Is there a gap in a qubit chain with the moves 010 ↔ 110 and 011 ↔ 111?

Each site of an infinite chain has the states |0⟩, |1⟩, and H = Σhᵢ, where hᵢ acts on 3 consecutive sites as P₁ + P₂ + P₃, with orthogonal projectors on
P₁: |010⟩ − |110⟩
P₂: 3|011⟩ + 2|111⟩
P₃: |101⟩
Bound Δ, the infimum of the positive spectrum over all finite defects and domain walls between zero-energy states.

All bounds are rounded outwards (lower ones down, upper ones up). The percentage width comes from the printed bounds, as does the percentage after “at least”, which is rounded down.

Up to period 3, the repeating pattern on which no term acts is 0.

Upper bounds. H maps a finite defect in such patterns only to other shapes and positions of it, and any positive level among these is at least Δ. A search of hundreds of defects for low levels gave this example:
- …000 11011111 000… reaches more than 1000 shapes. Keeping 3, 10, 40, 200, 1000 of them, always adding the narrowest neighbour (widths up to 8, 8, 8, 9, 11), and minimizing ⟨H²⟩/⟨H⟩, which ignores zero modes, gives Δ ≤ 2.98, 0.1928, 0.186485, 0.186469, 0.186469.

On 4 sites, h₁+h₂ splits the strings on which it acts into connected classes:
0010 0110 1010 1110: [[13,−13,0,0], [−13,31,0,12], [0,0,39,−13], [0,12,−13,21]]/26, characteristic polynomial 52x⁴ − 208x³ + 260x² − 104x + 9, eigenvalues 0.118, 0.528, 1.47, 1.88
0011 0111 1011 1111: [[9,6,0,0], [6,13,0,6], [0,0,22,6], [0,6,6,8]]/13, characteristic polynomial 2197x⁴ − 8788x³ + 10985x² − 4394x + 324, eigenvalues 0.0944, 0.576, 1.42, 1.91
0100 1100: [[1,−1], [−1,1]]/2, eigenvalues 0, 1
0101 1101: [[3,−1], [−1,3]]/2, eigenvalues 1, 2

On 5 sites, h₁+h₂+h₃ has these classes:
00010 00110 01010 01110 10010 10110 11010 11110: [[13,−13,0,0,0,0,0,0], [−13,31,0,12,0,0,0,0], [0,0,52,−13,0,0,−13,0], [0,12,−13,39,0,0,0,12], [0,0,0,0,13,−13,0,0], [0,0,0,0,−13,57,0,12], [0,0,−13,0,0,0,52,−13], [0,0,0,12,0,12,−13,29]]/26, eigenvalues 0.177, 0.327, 0.609, 1.03, …
00011 00111 01011 01111 10011 10111 11011 11111: [[18,12,0,0,0,0,0,0], [12,26,0,12,0,0,0,0], [0,0,57,12,0,0,−13,0], [0,12,12,34,0,0,0,12], [0,0,0,0,18,12,0,0], [0,0,0,0,12,52,0,12], [0,0,−13,0,0,0,57,12], [0,0,0,12,0,12,12,24]]/26, eigenvalues 0.200, 0.422, 0.622, 1.03, …
00100 01100 10100 11100: [[13,−13,0,0], [−13,31,0,12], [0,0,39,−13], [0,12,−13,21]]/26, characteristic polynomial 52x⁴ − 208x³ + 260x² − 104x + 9, eigenvalues 0.118, 0.528, 1.47, 1.88
00101 01101 10101 11101: [[39,−13,0,0], [−13,57,0,12], [0,0,65,−13], [0,12,−13,47]]/26, characteristic polynomial 52x⁴ − 416x³ + 1196x² − 1456x + 633, eigenvalues 1.12, 1.53, 2.47, 2.88
01000 11000 (and 1 more with this spectrum): [[1,−1], [−1,1]]/2, eigenvalues 0, 1

A short certificate, checked exactly, is M = 0.17{h₁,h₂} + 0.44{h₂,h₃} + 0.32{h₃,h₄} + 0.07{h₄,h₅} + 0.3{h₁,h₃} + 0.4{h₂,h₄} + 0.3{h₃,h₅} + 0.4{h₁,h₄} + 0.6{h₂,h₅} + {h₁,h₅} + ΣᵢΣ_P aᵢ(P) Pᵢ ≥ 0, where h = ΣP:
projector | a₁, a₂, a₃, a₄, a₅ | 1 − Σa
P₁ | 0.01, 0.2, 0.39, 0.25, 0.03 | 0.12
P₂ | 0.1, 0.3, 0.31, 0.15, 0.02 | 0.12
P₃ | 0.3, 0.6, 0.15, −0.1, −0.07 | 0.12
The anticommutators have total weight 1 at each distance up to 4, as in H², and farther terms commute and have products ≥ 0. So the translates of M add up to at most H² − 0.12H, and Δ ≥ 0.12.

Lower bounds. Let εₘ be the least nonzero level of m consecutive terms with open ends. Terms more than 2 apart commute, so their products are ≥ 0, and ‖h‖ ≤ 1. Squaring the block and adding its translates, as Knabe did, then gives Δ ≥ (mεₘ − 2²)/(m − 2), which no length below makes positive. More flexibly, a semidefinite program makes Σᵢⱼhᵢhⱼ/(m − |i − j|) − γΣhᵢ/m + Y⊗1 − 1⊗Y ≥ 0 on the block, where Y acts on the excited states of m − 1 terms, within each class of strings that they connect. Over all translates Y cancels and only distant products are missing, so H² ≥ γH and Δ ≥ γ.
m | largest matrix | εₘ ≥ | in the class of | unknowns in Y | γ | seconds
3 | 8 | 0.1183 | 00100 | 24 | 0.0833 | 0.03
4 | 16 | 0.1183 | 001000 | 94 | 0.1778 | 0.04
5 | 32 | 0.1183 | 0010000 | 366 | 0.186379 | 0.1
6 | 64 | 0.1183 | 00100000 | 1422 | 0.186464 | 1
7 | 128 | 0.1183 | 001000000 | – | not run | 0.03
8 | 256 | 0.1183 | 0010000000 | – | not run | 0.09

What mattered at m = 6. Each version of that inequality is limited by a worst block state (uncertified), whose products at distance 0, 1, … add up to about the best γ, in units of its energy. With Y = 0 it has 50, 50, ≈0, ≈0, ≈0, ≈0% of its energy on successive terms (averaged over degenerate states), whereas Y forces equal shares.
version | % of its energy in the leading parts of h | products by distance | γ
Y = 0 | P₁: 50, P₂: 25, P₃: 25 | 1.000, −1.058, ≈0, ≈0, ≈0, ≈0 | none
no products beyond distance 2 | P₂: 59, P₁: 36, P₃: 5 | 1.000, −0.815, −0.030 | 0.154
full | P₂: 62, P₁: 36, P₃: 2 | 1.000, −0.870, 0.039, 0.016, 0.001, 0.0001 | 0.186464

So 0.186464 ≤ Δ ≤ 0.186469, a width of 0.0027% of the upper bound. The level ε₈ ≤ 0.1184, with 50, 50, ≈0, ≈0, ≈0, ≈0, ≈0, ≈0% of its energy on successive terms (averaged over its degenerate states), lies at least 36% below Δ: the ends put it inside the bulk gap.